One electron in Li₄He₄¹⁹⁺, with neighbouring nuclei 0.8 bohr apart

Nuclei of charges 3, 3, 3, 3, 2, 2, 2 and 2 are fixed on one and then the other inscribed tetrahedron of a cube of edge 0.8 bohr. In atomic units and in the continuum, an electron has h = −∇²/2 − Σ Zₖ/rₖ. Bound its lowest level E.

Final and intermediate bounds are rounded outwards (lower ones down, upper ones up), with their coefficients rounded in the safe direction and distances between nuclei down. Gaps come from the printed bounds.

1. The united atom. With kinetic shares 3/20, 3/20, 3/20, 3/20, 1/10, 1/10, 1/10, 1/10, h is an average of atoms of charge 20, so E ≥ −20²/2 = −200.

2. One function on each nucleus. With K = (κ² − ∇²)/2, each 1/rₖ is K/κ on e^(−κrₖ) and at most K/(2κ) on its K-orthogonal complement (Coulomb Sturmians). In K's inner product their normalized overlap is S = (1 + κd)e^(−κd) at distance d. So h's nth level is at least −κ²/2 if Σ Zₖ + λₙ ≤ 2κ, where λₙ is the nth largest eigenvalue of SₖₗZₗ.
At κ = 11.6, S is at most 0.0010 (d = 0.8), 0.0001 (d = 0.8√2) and 0.0001 (d = 0.8√3), and λ₁ is at most the largest row sum with the weights 1, 1, 1, 1, 0.01, 0.01, 0.01, 0.01:
nuclei 1, 2, 3 and 4: 3 + 0.06·0.0010 + 9·0.0001 + 0.02·0.0001 ≤ 3.001
nuclei 5, 6, 7 and 8: 2 + (9·0.0010 + 0.06·0.0001 + 3·0.0001)/0.01 ≤ 2.931
As 20 + 3.001 ≤ 2·11.6, E ≥ −11.6²/2 = −67.28.

3. A ball around each nucleus. For any vector field F, −∇² ≥ div F − F². Take F outward, of size Z(1 − x²) with x = r/a, in disjoint balls of radius a, and zero outside. In a ball that leaves the potential −W, with W ≤ Z²(1 − x²)²/2 + 2Zx/a + Σ Zₖ/(dₖ − ax), summed over the other nuclei at distances dₖ. That sum is convex, so it lies below its chord. The resulting quartic is convex for x ≥ 0.6, and below that x² − x⁴/2 ≥ 0.82x². Outside the balls the attraction is harmonic, so it peaks on a surface, where it's below W. Hence E ≥ −max W.
Nuclei 1, 2, 3 and 4, a = 0.4: the chord runs from 6/0.8 + 9/1.131 + 2/1.385 ≤ 16.91 to 6/0.4 + 9/0.731 + 2/0.985 ≤ 29.35, so
W ≤ 21.41 + 27.44x − 9x² + 9x⁴/2 ≤ max(21.41 + 0.6·27.44 − 0.36·7.38, 44.35) = 44.35.
Nuclei 5, 6, 7 and 8, a = 0.4: the chord runs from 9/0.8 + 6/1.131 + 3/1.385 ≤ 18.73 to 9/0.4 + 6/0.731 + 3/0.985 ≤ 33.76, so
W ≤ 20.73 + 25.03x − 4x² + 2x⁴ ≤ max(20.73 + 0.6·25.03 − 0.36·3.28, 43.76) = 43.76.
So E ≥ −44.35.

4. A trial state. Put (3 + 3s + s²)e^(−s) at the centre of charge, with s = 4.8r. Its kinetic energy is (3/22)·4.8², and its potential is 4.8·v(s), with v = 1/s − (1/s + 148/99 + 98s/99 + 4s²/11 + 2s³/27 + 2s⁴/297)e^(−2s).
Charge 20 at distance 0.8√(3/4): s ≤ 3.3256 and v ≥ 0.28433.
So E ≤ (3/22)·4.8² − 4.8·(20·0.28433) ≤ −24.15.

Result: −44.35 ≤ E ≤ −24.15. Relative to the trial state's total binding, 24.15, the gaps are 728% (united atom), 179% (Sturmians) and 83.6% (balls). A Gaussian basis gives −24.86 (uncertified), 19.49 above the lower bound and 0.71 below the upper. The nuclei repel by 72/0.8 + 78/(0.8√2) + 24/(0.8√3) ≥ 176.26, so the total is at least 131.91, above the −9/2 of separated nuclei.

Second case. Nuclei of charges 3, 3, 3, 3, 2, 2, 2 and 2 are fixed on one and then the other inscribed tetrahedron of a cube of edge 1.65 bohr.

1. The united atom. As in the last case.

2. One function on each nucleus.
At κ = 11.6, S is at most 0.0001 (d = 1.65), 0.0001 (d = 1.65√2) and 0.0001 (d = 1.65√3), and λ₁ is at most the largest row sum with the weights 1, 1, 1, 1, 0.01, 0.01, 0.01, 0.01:
nuclei 1, 2, 3 and 4: 3 + 0.06·0.0001 + 9·0.0001 + 0.02·0.0001 ≤ 3.001
nuclei 5, 6, 7 and 8: 2 + (9·0.0001 + 0.06·0.0001 + 3·0.0001)/0.01 ≤ 2.121
As 20 + 3.001 ≤ 2·11.6, E ≥ −11.6²/2 = −67.28.

3. A ball around each nucleus.
Nuclei 1, 2, 3 and 4, a = 0.825: the chord runs from 6/1.65 + 9/2.333 + 2/2.857 ≤ 8.195 to 6/0.825 + 9/1.508 + 2/2.032 ≤ 14.23, so
W ≤ 12.695 + 13.31x − 9x² + 9x⁴/2 ≤ max(12.695 + 0.6·13.31 − 0.36·7.38, 21.505) ≤ 21.51.
Nuclei 5, 6, 7 and 8, a = 0.825: the chord runs from 9/1.65 + 6/2.333 + 3/2.857 ≤ 9.077 to 9/0.825 + 6/1.508 + 3/2.032 ≤ 16.37, so
W ≤ 11.077 + 12.15x − 4x² + 2x⁴ ≤ max(11.077 + 0.6·12.15 − 0.36·3.28, 21.227) ≤ 21.23.
So E ≥ −21.51.

4. A trial state. Put e^(−s) at nucleus 1, with s = 3r. Its kinetic energy is (1/2)·3², and its potential is 3·v(s), with v = 1/s − (1/s + 1)e^(−2s).
Charge 3 at the centre: v = 1.
Charge 6 at distance 1.65: s = 4.95 and v ≥ 0.20195.
Charge 9 at distance 1.65√2: s ≤ 7.0004 and v ≥ 0.14284.
Charge 2 at distance 1.65√3: s ≤ 8.5737 and v ≥ 0.11663.
So E ≤ (1/2)·3² − 3·(3 + 6·0.20195 + 9·0.14284 + 2·0.11663) ≤ −12.69.

Result: −21.51 ≤ E ≤ −12.69. Relative to the trial state's total binding, 12.69, the gaps are 1476% (united atom), 430% (Sturmians) and 69.5% (balls). A Gaussian basis gives −13.34 (uncertified). The nuclei repel by 72/1.65 + 78/(1.65√2) + 24/(1.65√3) ≥ 85.46, so the total is at least 63.95, above the −9/2 of separated nuclei.

Third case. Nuclei of charges 3, 3, 3, 3, 2, 2, 2 and 2 are fixed on one and then the other inscribed tetrahedron of a cube of edge 3 bohr.

1. The united atom. As in the last case.

2. A ball around each nucleus.
Nuclei 1, 2, 3 and 4, a = 1.5: the chord runs from 6/3 + 9/4.242 + 2/5.196 ≤ 4.507 to 6/1.5 + 9/2.742 + 2/3.696 ≤ 7.824, so
W ≤ 9.007 + 7.317x − 9x² + 9x⁴/2 ≤ max(9.007 + 7.317²/(4·7.38), 11.824) = 11.824.
Nuclei 5, 6, 7 and 8, a = 1.5: the chord runs from 9/3 + 6/4.242 + 3/5.196 ≤ 4.992 to 9/1.5 + 6/2.742 + 3/3.696 ≤ 9.000, so
W ≤ 6.992 + 6.675x − 4x² + 2x⁴ ≤ max(6.992 + 0.6·6.675 − 0.36·3.28, 11.667) = 11.667.
So E ≥ −11.824.

3. A trial state. Put e^(−s) at nucleus 1, with s = 3r. Its kinetic energy is (1/2)·3², and its potential is 3·v(s), with v = 1/s − (1/s + 1)e^(−2s).
Charge 3 at the centre: v = 1.
Charge 6 at distance 3: s = 9 and v ≥ 0.11111.
Charge 9 at distance 3√2: s ≤ 12.728 and v ≥ 0.078566.
Charge 2 at distance 3√3: s ≤ 15.589 and v ≥ 0.064147.
So E ≤ (1/2)·3² − 3·(3 + 6·0.11111 + 9·0.078566 + 2·0.064147) ≤ −9.006.

Result: −11.824 ≤ E ≤ −9.006. Relative to the trial state's total binding, 9.006, the gaps are 2121% (united atom) and 31.3% (balls). The nuclei repel by 72/3 + 78/(3√2) + 24/(3√3) ≥ 47.003, so the total is at least 35.179, above the −9/2 of separated nuclei.